The mixture A₅B₃ in a three-dimensional trap, with Coulomb forces

Five bosons A of mass 1 and three bosons B of mass 4 move in ℝ³, each with p²/2m + ½mx² (ħ = ω = 1). A pair at distance r has V = 2.25/r for AA, V = 1.5/r for AB and V = 1/r for BB. E is the ground-state energy.

Bounds, including those on the pairs' levels, are rounded outwards (lower ones down, upper ones up). The gap and its percentage come from the printed numbers.

The total mass is 5 + 12 = 17. Post's identity makes H − 3/2 a sum of pair terms ½wp² + ½kr² + V, with k = mm′/17 and w = (m + m′)²/(17mm′). Bazley's projection certifies their levels.
pair | number | k | w | √(wk) | first order | level ≥
AA | 10 | 1/17 | 4/17 | 0.11765 | 0.1765 + 1.7952 | 1.1056
AB | 15 | 4/17 | 25/68 | 0.2941 | 0.4412 + 1.5139 | 1.4797
BB | 3 | 16/17 | 4/17 | 0.4706 | 0.7059 + 1.5958 | 1.9030
So E ≥ 1.5 + 10 × 1.1056 + 15 × 1.4797 + 3 × 1.9030 = 40.4605.

The internal kinetic energy of A₅ and B₃ can be reshared, since any normalized mix of pᵢ − P/N, pⱼ − P′/N′ and two species' relative momentum is conjugate to r, with P and P′ their total momenta. A share s from N bosons of total mass M gives like pairs w = 4s/M, and n unlike pairs √w = Σ√(s(N − 1)²/Mn) + √((M + M′)²/17MM′n). A gives 0.27 (was 5/17) to AA and 0.73 (was 12/17) to AB; B gives 0.28 (was 5/17) to AB and 0.72 (was 12/17) to BB (0.48 s to optimize).
pair | w, rounded down | √(wk) | first order | level ≥
AA | 0.27 × 4/5 ≥ 0.21600 | 0.1127 | 0.1691 + 1.8341 | 1.1012
AB | [√(0.73 × 16/75) + √(0.28 × 1/45) + √(17/900)]² ≥ 0.37325 | 0.29635 | 0.4445 + 1.5082 | 1.4818
BB | 0.72 × 1/3 ≥ 0.24000 | 0.47527 | 0.7129 + 1.5879 | 1.9076
Now E ≥ 1.5 + 10 × 1.1012 + 15 × 1.4818 + 3 × 1.9076 = 40.4618.

From above take exp(−½Σar²), with a = −0.0242 for AA, 0.134 for AB and 0.437 for BB. A pair has ⟨r²⟩ = (3/2)R and ⟨1/r⟩ = 2/√(πR), where R is its resistance in a network of conductances a. Modes within A have stiffness −5 × 0.0242 + 3 × 0.134 = 0.281 and within B have stiffness 5 × 0.134 + 3 × 0.437 = 1.981. Energies are rounded up.
pair | R | (3/4)a(1/m + 1/m′) | (3/4)kR | ⟨V⟩ | all such pairs
AA | 2/0.281 ≈ 7.1174 | −0.0363 | 0.3141 | 0.9517 | 12.2950
AB | (4/5)/0.281 + (2/3)/1.981 + 1/2.010 ≈ 3.681 | 0.1257 | 0.6496 | 0.8822 | 24.8625
BB | 2/1.981 ≈ 1.0096 | 0.1639 | 0.7127 | 1.1231 | 5.9991
With the centre of mass, E ≤ 44.6566.

So 40.4618 ≤ E ≤ 44.6566. The gap 4.1948 is 16% of the trial state's Σ|⟨V⟩| = 26.1, and resharing gained little. Gaussians of the unrounded widths overshoot the reshared levels by totals of 1.8736 for AA, 1.8907 for AB and 0.3195 for BB, leaving 0.1110 for the trial state's extra kinetic energy and rounding.

Scaling every V gives:
V for AB | A's share to AB | Post | reshared | upper
0.3/r | 0.78 | 19.698 | 19.712 | 20.221
6/r | 0.71 | 89.879 | 89.879 | 105.546